Frustrating spins 5/2 on an offset stack of two triangles

All 6 sites have spin s = 5/2. H = Σ J Sᵢ·Sⱼ over 9 bonds:
J = 2 on 2–4, 3–5
J = 1 on 1–3, 2–3, 4–5, 4–6
J = x on 1–2, 3–4, 5–6
As x rises from 0, bound the first point x* at which the ground state's total spin changes.

Bounds are rounded outwards (lower ones down, upper ones up), and the intercepts and slopes of the states' lines are rounded up. Percentages come from the printed bounds.

Write H = A + xB. For x ≤ 0, Lieb–Mattis applies to the sublattices {1,2,5,6} and {3,4}, of spins 4×5/2 = 10 and 2×5/2 = 5, so S = 5. Let E be the lowest energy with S = 5, and F that of the other 15 sectors. Certified diagonalization (0.4 s) gives, at x = 0:
S | multiplets | energy ≥ | slope ⟨B⟩ ≤
1 | 315 | −49.250 | 5.095
2 | 475 | −51.188 | 7.992
3 | 575 | −53.079 | 11.064
4 | 609 | −54.919 | 14.281
5 | 581 | −56.707 | 17.616
6 | 505 | −51.343 | 17.329
7 | 405 | −44.983 | 17.020
8 | 300 | −37.555 | 16.760
The 8 sectors left out have energy ≥ −47.272.

Split B into solvable pieces:
  S₁·S₂ ≥ −(5/2)×(5/2 + 1) = −8.75; likewise S₅·S₆
  S₃·S₄ ≥ −(5/2)×(5/2 + 1) = −8.75
So B ≥ −2×8.75 − 8.75 = −26.25. By Weyl, F ≥ −54.919 − 26.25x while E's state at x = 0 gives E ≤ −56.706 + 17.616x, so x* ≥ 1.787/43.866 ≥ 0.0407.

E and F are concave, so they lie above their chords and below their states' lines ⟨A⟩ + x⟨B⟩. The spin holds while one of E's lines is under F's chords, and has changed once one of F's lines is under E's chords. A coarse scan first finds the spin changed at x = 0.5, so start there.
x = 0.5: E ≥ −48.228 with line −56.161 + 15.868x, and F ≥ −48.747 (S = 3) with line −51.455 + 5.418x.
  −56.161 + 15.868x minus F's chord is −1.242 at 0 and 0.52 at 0.5, so x* ≥ 0.5×1.242/1.762 ≥ 0.35.
  −51.455 + 5.418x minus E's chord is 5.252 at 0 and −0.518 at 0.5, so x* ≤ 0.5×5.252/5.77 ≤ 0.46.
x = 0.4: E ≥ −49.847 with line −56.435 + 16.474x, and F ≥ −49.684 (S = 4) with line −54.318 + 11.59x.
  [0, 0.4] is safe: at worst, at 0.4, −49.845 < −49.684.
  −56.435 + 16.474x minus F's chord is −0.1614 at 0.4 and 0.549 at 0.5, so x* ≥ 0.4 + 0.1×0.1614/0.7104 ≥ 0.422.
  −54.318 + 11.59x minus E's chord is 0.165 at 0.4 and −0.295 at 0.5, so x* ≤ 0.4 + 0.1×0.165/0.46 ≤ 0.436.
x = 0.44: E ≥ −49.1916 with line −56.3456 + 16.2594x, and F ≥ −49.2278 (S = 4) with line −54.1427 + 11.1706x.
  −56.3456 + 16.2594x minus F's chord is −0.15784 at 0.4 and 0.036336 at 0.44, so x* ≥ 0.4 + 0.04×0.15784/0.194176 ≥ 0.4325.
  −54.1427 + 11.1706x minus E's chord is 0.17254 at 0.4 and −0.036036 at 0.44, so x* ≤ 0.4 + 0.04×0.17254/0.208576 ≤ 0.4331.

So 0.4325 ≤ x* ≤ 0.4331. The width is 0.14% of the lower end, and Weyl's bound reached 9.4% of that end. To first order in x, S = 4 would cross at (−54.919 + 56.707)/(17.616 − 14.281) ≈ 0.536. Classical spins start to cant near 0.431. Further diagonalization finds a ground state with S = 4 at x = 0.434; S = 3 at x = 0.5; S = 0 at x = 1, 1.5, 2, 3, 5 and 10.